A ring of 24 squares around 1/2 of a flux quantum

· · · · A B ·
C D E F G H ·
I J K ○ L M N
O P Q R S T U
V W X · · · ·

A flux f = 1/2 threads the hole ○, and the lettered unit squares are field-free, with Neumann walls. Bound the lowest eigenvalue λ₁ of the continuum magnetic Laplacian.

Bounds, including those on the difference between two levels, are rounded outwards (lower ones down, upper ones up). Gaps and that difference come from the printed bounds.

For an upper bound, let ψ have constant modulus, and let its phase change only across the strips from the hole to the outside: F and R of length 1; IJK and LMN of length 3. They add like resistors, to Σ1/length = 8/3, so λ₁ ≤ π²/(24×8/3) ≤ 0.155.

From below, split ψ into its means on the squares and a remainder, which costs at least π². That gives 1/λ₁ ≤ 1/a + 1/π², where a is the lowest level of the squares' graph Laplacian, with the phase π on QR. Less 0.0504, that matrix has these Gaussian pivots:

square | neighbours | diagonal | pivot
A | B G | 1.9496 | 1.950
B | A H | 1.9496 | 1.437
C | D I | 1.9496 | 1.950
D | C E J | 2.9496 | 2.437
E | D F K | 2.9496 | 2.539
F | E G | 1.9496 | 1.556
G | A F H L | 3.9496 | 2.611
H | B G M | 2.9496 | 1.548
I | C J O | 2.9496 | 2.305
J | D I K P | 3.9496 | 2.766
K | E J Q | 2.9496 | 1.824
L | G M S | 2.9496 | 2.373
M | H L N T | 3.9496 | 2.531
N | M U | 1.9496 | 1.555
O | I P V | 2.9496 | 2.356
P | J O Q W | 3.9496 | 2.772
Q | K P R X | 3.9496 | 2.718
R | Q S | 1.9496 | 1.582
S | L R T | 2.9496 | 1.780
T | M S U | 2.9496 | 1.546
U | N T | 1.9496 | 0.108
V | O W | 1.9496 | 1.356
W | P V X | 2.9496 | 1.277
X | Q W | 1.9496 | 0.00051

All 24 are positive, so a > 0.0504 and λ₁ ≥ 0.0501. On Crouzeix–Raviart triangles of diameter h:

h | edges | Liu's bound | linear Ritz | gap/Ritz | time
1 | 158 | 0.0548 | 0.0695 | 21% | 20 ms
1/2 | 604 | 0.0585 | 0.0645 | 9.3% | 40 ms
1/4 | 2360 | 0.0602 | 0.0626 | 3.8% | 70 ms
1/8 | 9328 | 0.06088 | 0.06181 | 1.5% | 0.3 s

Given Liu's bound on a higher level, Lehmann–Goerisch with quartic elements encloses two.

f | graph bound | given | λ₁ | λ₂ | strips' bound
1/10 | 0.00252 | λ₃ ≥ 0.519 | 0.003146 to 0.003147 | 0.1437 to 0.1438 | π²/1600 ≤ 0.00617
1/5 | 0.00994 | λ₃ ≥ 0.525 | 0.01235 to 0.01236 | 0.1317 to 0.1318 | π²/400 ≤ 0.0247
3/10 | 0.0217 | λ₃ ≥ 0.531 | 0.02691 to 0.02692 | 0.1138 to 0.1139 | 9π²/1600 ≤ 0.0556
2/5 | 0.0369 | λ₃ ≥ 0.537 | 0.04548 to 0.04549 | 0.09267 to 0.09269 | π²/100 ≤ 0.0987
9/20 | 0.0449 | λ₃ ≥ 0.539 | 0.05523 to 0.05525 | 0.08219 to 0.08220 | 81π²/6400 ≤ 0.125
1/2 | 0.0501 | λ₃ ≥ 0.539 | 0.06133 to 0.06134 | 0.07584 to 0.07585 | π²/64 ≤ 0.155

At f = 1/2 they avoid crossing by 0.0145 to 0.0146, and the lower quartic state has these probabilities, in percent and uncertified:

   ·    ·    ·    ·  0.1  0.1    ·
 8.6  7.3  4.8  1.6  0.1 <0.1    ·
 8.9  7.8  6.0    ○  0.1  0.1  0.1
 9.3  8.3  6.4  3.1  0.8  0.3  0.2
 9.6  8.8  7.6    ·    ·    ·    ·